Free energy of the spin-½ XY antiferromagnet on the king's-move lattice with two types of bond at T = 5

The infinite king's-move lattice has a site at each integer (x,y). Sites that differ by (1,0), (0,1) or (1,−1) share a bond of type 1, and those that differ by (1,1) share a bond of type 2. Each site has Pauli matrices X, Y, Z, and H is the sum of XᵢXⱼ + YᵢYⱼ over bonds of type 1 and (1/4) XᵢXⱼ + (1/4) YᵢYⱼ over bonds of type 2. Bound f = −T ln tr e^(−H/T) per site.

Bounds are rounded outwards (lower ones down, upper ones up). Gaps and their scale Δ come from the printed numbers, and Δ is rounded up.

Cover the lattice with copies of a tile of N sites. The product of their Gibbs states gives Nf ≤ −T ln tr e^(−H_tile/T) + ⟨cut bonds⟩ (Gibbs–Bogoliubov). For a lower bound, put bonds related by H's symmetries in one class, and divide each coupling in the tile by the share of its class that the tiles keep. H is then the mean of that tiling's symmetric images, and as f is concave in H, Nf is at least the scaled tile's free energy.

The tile 1 = (0,0), 2 = (0,1), repeated by (1,0) and (0,2), has these levels, with Sᶻ = ΣZᵢ/2.
Sᶻ = 0: on ↑↓, ↓↑, [0, 2; 2, 0] gives −2, 2
Sᶻ = ±1: 0
The trace is e^(2/5) + 2 + e^(−2/5) ≈ 4.1621, and the cut bonds average zero, so f ≤ −3.5650. It lacks a class of bond, and so gives no lower bound.

The tile 1 = (0,−1), 2 = (−1,0), 3 = (0,0), repeated by (3,0) and (1,1), has these levels.
Sᶻ = ±1/2: on ↑↑↓, ↑↓↑, ↓↑↑, [0, 2, 2; 2, 0, 2; 2, 2, 0] gives −2 (×2), 4
Sᶻ = ±3/2: 0
The trace is 4e^(2/5) + 2 + 2e^(−4/5) ≈ 8.866, so f ≤ −3.6370.

The tile 1 = (0,−1), 2 = (1,−1), 3 = (0,0), 4 = (1,0), repeated by (2,0) and (0,2), has these levels.
Sᶻ = 0: on ↑↑↓↓, ↑↓↑↓, ↑↓↓↑, ↓↑↑↓, ↓↑↓↑, ↓↓↑↑, [0, 2, 2, 2, 1/2, 0; 2, 0, 2, 2, 0, 1/2; 2, 2, 0, 0, 2, 2; 2, 2, 0, 0, 2, 2; 1/2, 0, 2, 2, 0, 2; 0, 1/2, 2, 2, 2, 0] gives (5 − √537)/4, −5/2, −3/2, 0, 3/2, (5 + √537)/4
Sᶻ = ±1: on ↑↑↑↓, ↑↑↓↑, ↑↓↑↑, ↓↑↑↑, [0, 2, 2, 1/2; 2, 0, 2, 2; 2, 2, 0, 2; 1/2, 2, 2, 0] gives (5 − √265)/4, −2, −1/2, (5 + √265)/4
Sᶻ = ±2: 0
The trace is e^(0.91) + 2e^(0.56) + e^(1/2) + 2e^(2/5) + e^(3/10) + … ≈ 18.864, so f ≤ −3.6715. Scaling 1–2, 1–3, 2–4, 3–4 by 2 and 2–3, 1–4 by 4 makes the trace e^(2) + 2e^(8/5) + e^(1.47) + e^(6/5) + 2e^(0.71) + … ≈ 35.493, so f ≥ −4.4617.

The tile 1 = (0,−1), 2 = (1,−1), 3 = (−1,0), 4 = (0,0), 5 = (1,0), repeated by (5,0) and (2,1), has these levels.
Sᶻ = ±1/2: −5.254, −4.352, −3.690, −2.007, −1.352, 0.211, 0.992, 2.291, 4.277, 8.883
Sᶻ = ±3/2: on ↑↑↑↑↓, ↑↑↑↓↑, ↑↑↓↑↑, ↑↓↑↑↑, ↓↑↑↑↑, [0, 2, 0, 2, 1/2; 2, 0, 2, 2, 2; 0, 2, 0, 0, 2; 2, 2, 0, 0, 2; 1/2, 2, 2, 2, 0] gives −3.124, −2.789, −1.169, 1.039, 6.043
Sᶻ = ±5/2: 0
With them unrounded, the trace is 2e^(1.05) + 2e^(0.87) + 2e^(0.74) + 2e^(0.62) + 2e^(0.56) + … ≈ 40.277, so f ≤ −3.6957. Scaling 1–2, 1–4, 3–4, 2–5, 4–5 by 2, 1–3, 2–4 by 5/2 and 1–5 by 5 makes the trace 2e^(2.37) + 2e^(1.83) + 2e^(1.54) + 2e^(1.46) + 2e^(0.88) + … ≈ 77.136, so f ≥ −4.3456.

These are the bounds from the tiles found to keep the most squared coupling, with times that leave out that search.
N | bonds kept | f ≥ | f ≤ | time
2 | 1 of 8 | – | −3.5650 | <0.01 s
3 | 3 of 12 | – | −3.6370 | <0.01 s
4 | 6 of 16 | −4.4617 | −3.6715 | <0.01 s
5 | 8 of 20 | −4.3456 | −3.6957 | 0.01 s
6 | 11 of 24 | −4.2796 | −3.7115 | 0.02 s
7 | 14 of 28 | −4.1883 | −3.7406 | 0.02 s
8 | 17 of 32 | −4.1841 | −3.7447 | 0.03 s
9 | 20 of 36 | −4.1706 | −3.7499 | 0.1 s
10 | 23 of 40 | −4.1306 | −3.7664 | 0.1 s
11 | 26 of 44 | −4.1348 | −3.7671 | 0.5 s
12 | 29 of 48 | −4.1000 | −3.7806 | 2 s

Now order the sites by y, then x. Give each a shield, a few earlier sites, and let h be its bonds to earlier sites. By strong subadditivity, f is at least the mean over sites of ⟨h⟩ − T[S(site and shield) − S(shield)]. Each term alone is at least −T ln λmax(R), where R is e^(−h/T) traced over the site.
(0,0) has the earlier neighbours (−1,0), (1,−1), (0,−1), (−1,−1), and R has eigenvalues 2.046 (×2), 2.086 (×4), 2.127 (×2), 2.240 (×2), 2.255 (×2), 2.505, 2.609 (×2), 2.681. Its shield then grows by (2,−1), (−2,0).
So −5 ln(2.681) gives f ≥ −4.94. The Markov entropy decomposition instead minimizes that mean over density matrices that agree wherever their images under H's symmetries overlap, with shields grown to k sites. Its gap to the best tiling's f ≤ −3.7806 is given relative to Δ = 0.462, the most that the best lower bound lets f lie below −T ln 2.
k | unknown averages | f ≥ | gap/Δ | time
4 | 59 | −4.0113 | 50% | 0.2 s
5 | 250 | −3.9330 | 33% | 0.9 s
6 | 825 | −3.9274 | 32% | 12 s

These are some uncertified averages in the density matrices that attain those bounds, with a dash where none of them holds the sites.
average | k = 4 | k = 5 | k = 6
⟨XX⟩ on (0,0), (1,0) | −0.144 | −0.121 | −0.125
⟨XX⟩ on (0,0), (1,−1) | −0.171 | −0.154 | −0.148
⟨XX⟩ on (0,0), (1,1) | −0.002 | −0.042 | −0.018
⟨XX⟩ on (0,0), (2,−1) | 0.531 | 0.058 | 0.072
⟨XX⟩ on (−1,0), (2,−1) | – | −0.329 | −0.210
⟨XX⟩ on (1,−1), (−1,−1) | 0.009 | 0.211 | 0.057
⟨XX⟩ on (−1,−1), (2,−1) | – | −0.158 | −0.234

For comparison, the high-temperature series −T ln 2 − (49/16)T⁻¹ + 5T⁻² − (1855/512)T⁻³ is no bound. It is set beside the bounds on f here.
T | k = 5 ≥ | tiles ≤ | series
20 | −14.008 | −13.957 | −14.004
10 | −7.200 | −7.109 | −7.191
5 | −3.933 | −3.780 | −3.907
5/2 | −2.477 | −2.239 | −2.390
5/4 | −1.931 | −1.593 | −1.971